Boundary terms in a cluster bound for the ionic Hubbard model on the square bilayer at n = 1

Spin-½ electrons move on an infinite two-dimensional lattice with sites A, B, C and D in each cell. Each cell's bonds, with the far end's cell offset in brackets, are of two types:
  α: A–C, B–D, C–A(1,0), D–B(1,0), C–A(0,1), D–B(0,1), C–A(1,1), D–B(1,1), with t = 1
  β (between the layers): A–B, C–D, with t = 1.5
Each site has five bonds.

  H = −Σ_bonds t T_ij + Σ_sites [(U/2) q_i² + ε q_i],

with T_ij = Σ_σ (c†_iσ c_jσ + h.c.) and q_i = n_i − 1. Here U = 4; ε = 1 on A and D; ε = −1 on B and C. There is n = 1 electron per site, and e is the ground-state energy per site.

Take the cluster A00 B00 C00 D00 A01 B01, with sites numbered 1 to 6 in that order. Sites are named by position, so B10 is site B of cell (1,0). Which equalities between the means of equivalent operators raise its lower bound on e most, starting from equal weights?

Bounds are rounded outwards (lower ones down, upper ones up). Gaps and percentages come from the printed numbers.

Averaging a ground state over the lattice's symmetries keeps its energy and gives equivalent terms equal means. The equivalent sites are A ~ D and B ~ C. So if a cluster operator h has the same total coefficient, for each type of term, as one cell of H − μ Σ q_i, then 4e = ⟨h⟩, which is at least the lowest level λ of h over all sectors of particle number and Sᶻ. Each bound has its own best μ, and a cluster's means refer to a mixture of the lowest states of h with the right density. The cluster has the bonds α 13 24 35 46, β 12 34 56. Equal weights give
  h = −2(T_13 + T_24 + T_35 + T_46) − (T_12 + T_34 + T_56) + (4/3)(q_1² + q_2² + q_3² + q_4² + q_5² + q_6²) + (2/3)(q_1 + q_4 + q_5) − (2/3)(q_2 + q_3 + q_6) − μ[(2/3)(q_1 + q_2 + q_3 + q_4 + q_5 + q_6)],
and e ≥ −2.5399 at μ ≈ 0.00. The largest sector has 400 states. Some of the means that should agree are (uncertified)
  q_1² 0.407, q_4² 0.423;
  q_1 −0.200, q_4 −0.144;
  q_2² 0.407, q_3² 0.423;
  q_2 0.200, q_3 0.144;
  T_12 0.914, T_34 0.036.

Upper bounds come from trial states. Uncorrelated sites, filled at random so as to minimize just the on-site terms, have energy 0. A Hartree–Fock state (local spins up to 0.22, hardly any net spin) gives e ≤ −1.2347. Separate strips holding 4/5 of the bonds, in matrix-product states of bond dimension 120, give e ≤ −1.1839. A gap is the distance from a lower bound to −1.2347, relative to the energy 1.2347 gained over the uncorrelated sites.

If operators F and G are equivalent in the lattice, a multiple of F − G may be added to h, and the best one forces ⟨F⟩ = ⟨G⟩. Below, operators are averaged over the permutations generated by (1 5)(2 6). We write S_i for the spin at i, X_ij = Σ_σ (c†_iσ c_jσ + h.c.)(n_i,−σ − ½), Y_ij = Σ_σ (c†_iσ c_jσ + h.c.)(n_i,−σ − n_j,−σ)², S_ij = ½ c†_i σ c_j + h.c. (σ being the Pauli matrices) and R_kij = c†_k↑ c†_k↓ (c_i↓ c_j↑ + c_j↓ c_i↑) + h.c. For the five types of operator whose means disagree most, among simple ones on up to three orbitals, imposing just the most violated relation gives
  T_12 − T_34, with mean 0.878: e ≥ −2.4243;
  Y_12 − Y_34, with mean 0.594: e ≥ −2.4327;
  q_3² T_12 − q_2² T_34, with mean 0.383: e ≥ −2.4488;
  q_4² T_12 − q_1² T_34, with mean 0.383: e ≥ −2.4488;
  S_3·S_14 − S_2·S_14, with mean 0.262: e ≥ −2.4710.
Each step below makes such trials and keeps the best, reoptimizing all coefficients. An arrow is a translation, and ~ another symmetry.
step | F | G | their sites | ⟨F⟩, ⟨G⟩ before | both after | lower bound | its rise as a share of the starting gap
1 | T_12 | T_34 | A00 B00 ~ C00 D00 | 0.914, 0.036 | 0.576 | −2.4243 | 8.9%
2 | q_3² T_24 | q_2² T_13 | C00 B00 D00 ~ B00 A00 C00 | 0.553, 0.468 | 0.526 | −2.4188 | 0.4%
3 | q_2 | q_3 | B00 ~ C00 | 0.252, 0.106 | 0.177 | −2.3999 | 1.4%
4 | X_42 | X_13 | D00 B00 ~ A00 C00 | −0.089, −0.177 | −0.134 | −2.3938 | 0.5%
5 | q_1² S_3·S_4 | q_4² S_1·S_2 | A00 C00 D00 ~ D00 A00 B00 | −0.009, −0.049 | −0.019 | −2.3787 | 1.2%
6 | q_4² | q_1² | D00 ~ A00 | 0.430, 0.386 | 0.407 | −2.3754 | 0.3%
7 | q_4 | q_1 | D00 ~ A00 | −0.161, −0.188 | −0.172 | −2.3715 | 0.3%
8 | R_123 | R_423 | A00 B00 C00 ~ D00 B00 C00 | 0.190, 0.176 | 0.180 | −2.3709 | 0.05%
9 | q_1 q_2 | q_3 q_4 | A00 B00 ~ C00 D00 | −0.063, −0.077 | −0.072 | −2.3702 | 0.1%

At step 5 the largest mismatch, 0.092 between q_4² T_13 and q_1² T_24, would have gained 0.0079, against 0.0151 for the one kept. Steps 2, 4, 5, 8 and 9 bring in operators that h did not contain. Rounded to three decimals, the final certificate, at μ = 0, adds to h
  1.149(T_12 − T_34) + 1.113(q_3² T_24 − q_2² T_13) + 1.062(q_2 − q_3) − 0.425(X_42 − X_13) + 2.403(q_1² S_3·S_4 − q_4² S_1·S_2) + 1.236(q_4² − q_1²) + 1.276(q_4 − q_1) + 0.407(R_123 − R_423) + 0.386(q_1 q_2 − q_3 q_4).
With 0, 1, 2, … electrons the lowest levels are about 8.00, 1.71, −4.26, −6.51, −8.38, −9.16, −9.481, −9.12, −8.26, −6.22, −3.98, 1.78, 8.00. The proved minimum gives e ≥ −9.4808/4 = −2.3702.

Optimizing the weights of H's terms imposes 6 relations and gives −2.3744. Whole families, with P_ij = c†_i↑ c†_i↓ c_j↓ c_j↑ + h.c., add to that:
family | more relations | lower bound | share of that gap closed
+ q_k² S_i·S_j | 6 | −2.3699 | 0.4%
+ S_k·S_ij | 6 | −2.3709 | 0.3%
+ S_i·S_j | 2 | −2.3718 | 0.2%
+ R_kij | 6 | −2.3730 | 0.1%
+ X_ij | 6 | −2.3735 | 0.1%
+ q_i q_j² | 6 | −2.3737 | 0.1%
+ q_k T_ij | 6 | −2.3737 | 0.1%
+ the families on up to two orbitals together | 22 | −2.3665 | 0.7%
+ the families on up to three orbitals together | 60 | −2.3659 | 0.7%
The single families' largest mismatches at the optimized weights are q_1² S_3·S_4 −0.016 against q_4² S_1·S_2 −0.029; S_1·S_23 −0.151 against S_4·S_23 −0.173; S_3·S_4 −0.053 against S_1·S_2 −0.083; R_123 0.186 against R_423 0.173; X_13 −0.135 against X_42 −0.143; q_4 q_2² −0.110 against q_1 q_3² −0.114; q_4 T_23 −0.169 against q_1 T_23 −0.180.
The families q_k S_i·S_j, P_ij, q_i q_j, q_k q_i q_j, Y_ij, q_k² T_ij and q_i² q_j², with 22 relations in all, gain next to nothing alone and have no row. The last row took 1 s from a warm start, and the nine chosen relations reach 98% of its gain over their starting point.

The gap 1.1312 of the best bound splits among the terms of H by the difference of their uncertified means:
term | coefficient per site | mean in the bound | in the best trial state | part of the gap
T_ij on α bonds | −2 | 1.2657 | 0.5894 | 1.3526
T_ij on β bonds | −0.75 | 0.6517 | 0.9320 | −0.2102
Four smaller terms, not listed, make up −0.0113. These approximate parts add up to 1.1311.

Result: −2.3659 ≤ e ≤ −1.2347, a gap of 92%. The lower bound comes from adding the families on up to three orbitals together, by a separate certificate that is not shown.